Levels of a linear potential with an exponential centre, bounded by its classical partition function

In the continuum in three dimensions, H = −∇² + V(r) (ħ = 1, mass ½), with V(r) = r + e^(−3r). Bound the lowest level E for ℓ = 0, 1, 2, 6, 8, 9 and 10, from integrals of the Boltzmann factor e^(−tV). Errors, in brackets, are relative to the kinetic energy.

Bounds are rounded outwards (lower ones down, upper ones up). Errors come from the printed numbers, unless stated otherwise.

Dividing out r^ℓ makes each of these levels a ground state in D = 3 + 2ℓ dimensions. There the classical partition function is Z = cJ/t^(D/2), with J = ∫r^(D−1) e^(−tV) dr and c = 2^(1−D)/Γ(D/2). Golden–Thompson gives e^(−tE) ≤ Z for every t (Symanzik's bound). One can instead bound the kinetic energy by the density's entropy (log-Sobolev), and then use Gibbs' variational principle. That raises the bound to E ≥ (D ln(e/2) − ln Z)/t, which is exact for an oscillator. For comparison, Hardy's inequality gives E ≥ min[V + 0.25(D − 2)²/r²]. From above, ψ = e^(−tV/2) has the energy ⟨V⟩ + 0.25t²⟨V′²⟩, where V′ = 1 − 3e^(−3r). Integrals are enclosed in interval arithmetic, and errors are measured from the middle of a validated node count's interval.

For ℓ = 0, D = 3, c = 1/(2√π) and 2.3782 < E < 2.3783, with a kinetic energy near 0.751.
- Hardy's inequality gives the minimum of V + 0.25/r², at r ≈ 0.86, so E ≥ 1.273 (147%).
- Symanzik, at t = 2.6: J ≈ 0.09199 and ln Z ≈ −5.085, so E ≥ 1.955 (56%).
- Log-Sobolev, at t = 2: J ≈ 0.22421, so tE is at least about 0.9206 + 3.8004, and E ≥ 2.360 (2.4%). Numerically, Gibbs' step causes 80% of the unrounded error.
- The trial state, at t = 2: ⟨V⟩ ≈ 1.6445 and ⟨V′²⟩ ≈ 0.798832, so E ≤ 2.444 (8.8%).

The log-Sobolev bound in the other sectors:
ℓ | c | t | J | ln Z | lower
1 | 1/(12√π) | 2.3 | 0.36107 | −6.1582 | 3.344 (2.3%)
2 | 1/(120√π) | 2.5 | 1.1685 | −8.4112 | 4.223 (1.9%)
6 | 1/(17297280√π) | 3.2 | 2307.2 | −18.2183 | 7.131 (1.0%)
8 | 1/(17643225600√π) | 3.4 | 510779 | −22.64816 | 8.375 (0.83%)
9 | 1/(670442572800√π) | 3.5 | 9134700 | −24.9300 | 8.963 (0.75%)
10 | 1/(28158588057600√π) | 3.6 | 1.8022×10⁸ | −27.2623 | 9.533 (0.67%)

The other two lower bounds, the trial state's upper bound, and the true level with its uncertified kinetic energy:
ℓ | Hardy | Symanzik | trial state | E between | ⟨T⟩
1 | 2.48 (80%) | 2.73 (58%) | 3.457 (7.9%) | 3.3694 and 3.3695 | 1.11
2 | 3.48 (55%) | 3.44 (57%) | 4.347 (6.9%) | 4.2501 and 4.2502 | 1.41
6 | 6.58 (24%) | 5.81 (56%) | 7.241 (3.6%) | 7.1559 and 7.1560 | 2.39
8 | 7.87 (19%) | 6.82 (56%) | 8.479 (2.9%) | 8.3981 and 8.3982 | 2.80
9 | 8.47 (17%) | 7.30 (56%) | 9.063 (2.6%) | 8.9855 and 8.9856 | 3.00
10 | 9.06 (16%) | 7.76 (56%) | 9.629 (2.3%) | 9.5544 and 9.5545 | 3.18

Hardy beats Symanzik for ℓ = 2, 6, 8, 9 and 10, but never beats log-Sobolev here.